Order of two Bloch levels at Γ in a simple cubic lattice with space group Pa3̄

A particle in the infinite continuum has H = −∇² + V, with

V = −C₁ + 0.6 C₂
C₁ = cos x cos y cos z
C₂ = sin 2x cos y sin z + cyclic

Lengths are in units of a/2π and energies of (2πħ/a)²/2m, for a cube of side a. Reciprocal vectors G = (h, j, l) have integer entries, and |G|² = h² + j² + l².

At Bloch vector k = (0, 0, 0), sector A is even under (x, y, z) → (−x + π, y + π, z) and (−x, y + π, −z + π), and odd under (−x + π, −y, z + π). Sector B is even under (x + π, y, −z + π), and odd under (−x + π, y + π, z) and (x, −y + π, z + π). Bound their lowest levels, E_A and E_B, and Δ = E_B − E_A. “+ cyclic” adds the two images, under x → y → z → x, of all the terms before it in its sum.

Bounds are rounded outwards (lower ones down, upper ones up). Percentages and bounds on Δ come from the printed numbers.

Term by term V ≥ −(1×1 + 0.6×3) = −2.8, and subdividing the cell proves V ≥ v = −1.02.

Sector A has symmetrized waves of kinetic energy 1, 2, 3, …, of which 30 are needed.

function | kinetic energy t | mean square
f₁ = sin z | 1 | 1/2
f₂ = sin x cos z | 2 | 1/4
f₃ = cos x sin y cos z | 3 | 1/8
f₄ = sin 2y | 4 | 1/2
f₅ = sin 2x cos y | 5 | 1/4
f₆ = cos 2x sin z | 5 | 1/4
f₇ = cos 2y sin z | 5 | 1/4
f₈ = sin 2x sin y sin z | 6 | 1/8
f₉ = sin x cos 2y cos z | 6 | 1/8
f₁₀ = cos x cos y sin 2z | 6 | 1/8
f₁₁ = cos 2x sin 2y | 8 | 1/4
f₁₂ = cos 2x cos 2y sin z | 9 | 1/8
f₁₃ = sin 2x cos y cos 2z | 9 | 1/8
f₁₄ = sin x sin 2y sin 2z | 9 | 1/8
f₁₅ = sin 3z | 9 | 1/2
f₁₆ = sin 3x cos z | 10 | 1/4
f₁₇ = sin x cos 3z | 10 | 1/4
f₁₈ = cos x sin y cos 3z | 11 | 1/8
f₁₉ = cos 2x sin 3z | 13 | 1/4
f₂₀ = cos 2y sin 3z | 13 | 1/4
f₂₁ = sin 3x cos 2y cos z | 14 | 1/8
f₂₂ = sin 2x sin 3y sin z | 14 | 1/8
f₂₃ = sin 2x sin y sin 3z | 14 | 1/8
f₂₄ = sin x cos 2y cos 3z | 14 | 1/8
f₂₅ = cos 2x cos 2y sin 3z | 17 | 1/8
f₂₆ = sin 3x cos 3z | 18 | 1/4
f₂₇ = sin 2y cos 4z | 20 | 1/4
f₂₈ = sin 3x cos 2y cos 3z | 22 | 1/8
f₂₉ = sin 2x sin 3y sin 3z | 22 | 1/8
f₃₀ = cos 2x sin 2y cos 4z | 24 | 1/8

C₁f₁ = (1/2) f₁₀
C₂f₁ = (1/2) f₃ + (1/2) f₅ − (1/2) f₁₃ + (1/2) f₁₄ − (1/2) f₁₈
Vf₁ = 0.3 f₃ + 0.3 f₅ − 0.5 f₁₀ − 0.3 f₁₃ + 0.3 f₁₄ − 0.3 f₁₈
C₁f₁₀ = (1/8) f₁ + (1/8) f₆ + (1/8) f₇ + (1/8) f₁₂ + (1/8) f₁₅ + (1/8) f₁₉ + (1/8) f₂₀ + (1/8) f₂₅
C₂f₁₀ = (1/8) f₂ + (1/8) f₄ + (1/8) f₈ + (1/8) f₉ + (1/8) f₁₁ + (1/8) f₁₆ − (1/8) f₁₇ + (1/8) f₂₁ + (1/8) f₂₂ + (1/8) f₂₃ − (1/8) f₂₄ − (1/8) f₂₆ − (1/8) f₂₇ − (1/8) f₂₈ + (1/8) f₂₉ − (1/8) f₃₀
Vf₁₀ = −0.125 f₁ + 0.075 f₂ + 0.075 f₄ − 0.125 f₆ − 0.125 f₇ + 0.075 f₈ + 0.075 f₉ + 0.075 f₁₁ − 0.125 f₁₂ − 0.125 f₁₅ + 0.075 f₁₆ − 0.075 f₁₇ − 0.125 f₁₉ − 0.125 f₂₀ + 0.075 f₂₁ + 0.075 f₂₂ + 0.075 f₂₃ − 0.075 f₂₄ − 0.125 f₂₅ − 0.075 f₂₆ − 0.075 f₂₇ − 0.075 f₂₈ + 0.075 f₂₉ − 0.075 f₃₀

So f₁ has energy θ = 1, and squared couplings (after normalization) w₃ = 0.3²/4 = 0.0225, w₅ = 0.3²/2 = 0.045, w₁₀ = 0.5²/4 = 0.0625, w₁₃ = 0.3²/4 = 0.0225, w₁₄ = 0.3²/4 = 0.0225 and w₁₈ = 0.3²/4 = 0.0225. Orthogonal to f₁ and f₁₀, H ≥ t + v ≥ 2 − 1.02 = 0.98. So E = 0.9413 is a lower bound if the Schur complement of H − E on f₁ and f₁₀ is nonnegative. Each other function lowers that by at most the product of its couplings over t + v − E, which leaves 1/2 × [[a, b], [b, c]], with
a = 0.0587 − 0.0225/1.0387 − 0.045/3.0387 − 0.045/7.0387 − 0.0225/9.0387 ≥ 0.01334
c = 1.264675 − 0.0028125/0.0387 − 0.005625/2.0387 − 0.015625/3.0387 − 0.0028125/4.0387 − 0.0028125/6.0387 − (5/256)/7.0387 − 0.005625/8.0387 − 0.015625/11.0387 − 0.005625/12.0387 − (1/256)/15.0387 − 0.0028125/16.0387 − 0.0028125/18.0387 − 0.0028125/20.0387 − (9/6400)/22.0387 ≥ 1.17678
b = −0.125
As a > 0 and ac ≥ b², E_A ≥ 0.9413. From above, f₁ + u f₁₀ has energy (1 − 0.25 u + 1.5 u²)/(1 + 0.25 u²), and u = 0.1 gives E_A ≤ 0.9876.

Sector B starts at t = 1, 2, 2, …, of which 19 are needed.

function | t | mean square
g₁ = cos y | 1 | 1/2
g₂ = cos x cos z | 2 | 1/4
g₃ = sin y sin z | 2 | 1/4
g₄ = sin x sin y cos z | 3 | 1/8
g₅ = cos 2x cos y | 5 | 1/4
g₆ = sin 2x sin z | 5 | 1/4
g₇ = cos y cos 2z | 5 | 1/4
g₈ = cos 2x sin y sin z | 6 | 1/8
g₉ = cos x cos 2y cos z | 6 | 1/8
g₁₀ = sin x cos y sin 2z | 6 | 1/8
g₁₁ = sin 2x sin 2y | 8 | 1/4
g₁₂ = sin 2x cos 2y sin z | 9 | 1/8
g₁₃ = cos 2x cos y cos 2z | 9 | 1/8
g₁₄ = cos x sin 2y sin 2z | 9 | 1/8
g₁₅ = sin y sin 3z | 10 | 1/4
g₁₆ = sin x sin 3y cos z | 11 | 1/8
g₁₇ = sin 2x sin 2y cos 2z | 12 | 1/8
g₁₈ = sin 3x cos y sin 2z | 14 | 1/8
g₁₉ = cos 2x sin y sin 3z | 14 | 1/8

C₁g₁ = (1/2) g₂ + (1/2) g₉
C₂g₁ = (1/2) g₄ + (1/2) g₆ + (1/2) g₁₂ + (1/2) g₁₄ + (1/2) g₁₆
Vg₁ = −0.5 g₂ + 0.3 g₄ + 0.3 g₆ − 0.5 g₉ + 0.3 g₁₂ + 0.3 g₁₄ + 0.3 g₁₆
C₁g₂ = (1/4) g₁ + (1/4) g₅ + (1/4) g₇ + (1/4) g₁₃
C₂g₂ = (1/4) g₃ + (1/4) g₈ + (1/4) g₁₀ + (1/4) g₁₁ + (1/4) g₁₅ + (1/4) g₁₇ + (1/4) g₁₈ + (1/4) g₁₉
Vg₂ = −0.25 g₁ + 0.15 g₃ − 0.25 g₅ − 0.25 g₇ + 0.15 g₈ + 0.15 g₁₀ + 0.15 g₁₁ − 0.25 g₁₃ + 0.15 g₁₅ + 0.15 g₁₇ + 0.15 g₁₈ + 0.15 g₁₉

Here θ = 1, and w₂ = 0.5²/2 = 0.125, w₄ = 0.3²/4 = 0.0225, w₆ = 0.3²/2 = 0.045, w₉ = 0.5²/4 = 0.0625, w₁₂ = 0.3²/4 = 0.0225, w₁₄ = 0.3²/4 = 0.0225 and w₁₆ = 0.3²/4 = 0.0225. Keeping g₁ and g₂, with E = 0.816 below 2 − 1.02:
a = 0.184 − 0.0225/1.164 − 0.045/3.164 − 0.0625/4.164 − 0.045/7.164 − 0.0225/9.164 ≥ 0.1267
c = 0.592 − 0.01125/0.164 − 0.0625/3.164 − 0.01125/4.164 − 0.01125/6.164 − 0.015625/7.164 − 0.01125/8.164 − 0.005625/10.164 − 0.01125/12.164 ≥ 0.494
b = −0.25
As a > 0 and ac ≥ b², E_B ≥ 0.816. From above, g₁ + u g₂ has energy (1 − 0.5 u + u²)/(1 + 0.5 u²), and u = 0.45 gives E_B ≤ 0.888.

So far −0.1716 ≤ Δ ≤ −0.0533, which already puts B lower. Now let P project on a sector's n functions of least kinetic energy, listed above or not. Ritz's upper bound ignores the rest. Schur's lower bound keeps the couplings to them, but lowers V to −1.02 among them. Aronszajn's lowers W = V + 1.02 ≥ 0 to WP(PWP)⁻¹PW, and also bounds the second level, which Temple's inequality needs.

sector | n | Ritz (upper) | Schur | Aronszajn | Temple | (upper − best lower)/splitting | time
A | 1 | 1.000 | 0.939 | 0.942 | no bound | 51% | 4 ms
A | 3 | 0.989 | 0.950 | 0.951 | 0.802 | 33% | 4 ms
A | 7 | 0.979 | 0.953 | 0.954 | 0.842 | 22% | 4 ms
A | 16 | 0.9602 | 0.9576 | 0.9577 | 0.9367 | 2.2% | 6 ms
A | 38 | 0.957955 | 0.957933 | 0.957934 | 0.957554 | 0.018% | 11 ms
A | 86 | 0.95793509 | 0.95793502 | 0.95793502 | 0.95793312 | 6.2×10⁻⁵% | 21 ms
B | 1 | 1.00 | 0.60 | 0.67 | no bound | 291% | 3 ms
B | 3 | 0.886 | 0.828 | 0.832 | 0.678 | 48% | 4 ms
B | 7 | 0.865 | 0.840 | 0.841 | 0.732 | 21% | 4 ms
B | 19 | 0.8469 | 0.8441 | 0.8441 | 0.8217 | 2.5% | 6 ms
B | 43 | 0.844406 | 0.844387 | 0.844387 | 0.844054 | 0.017% | 9 ms
B | 100 | 0.84438801 | 0.84438793 | 0.84438793 | 0.84438596 | 7.0×10⁻⁵% | 29 ms

Hence −0.11354716 ≤ Δ ≤ −0.11354701, and B is lower. Among all the levels at this k (uncertified), E_A is shared by bands 5 to 7 and E_B is shared by bands 2 to 4.

First-order perturbation theory gives Δ = 0, missing the splitting. Second order gives 1 − 0.0225/2 − 0.045/4 − 0.0625/5 − 0.045/8 − 0.0225/10 ≈ 0.95713 for A, which is provably too low, by about 0.71% of |Δ|. For B it gives 1 − 0.125/1 − 0.0225/2 − 0.045/4 − 0.0625/5 − 0.045/8 − 0.0225/10 ≈ 0.83213, which is provably too low, by about 11% of |Δ|.

Against E_B ≈ 0.84439, at n = 7 the Ritz value, 0.86445, is 0.02006 too high and the Schur bound, 0.84055, is 0.00384 too low. The omitted part of the state has mean kinetic energy 7.1 and mean potential −0.1 (uncertified), where the bound assumes −1.02. Giving every omitted function the least of their kinetic energies, 6, makes the Schur bound 0.83226, which multiplies its error by 3.2. Using the floor −2.8 instead makes the Schur bound 0.82684, which multiplies its error by 4.6.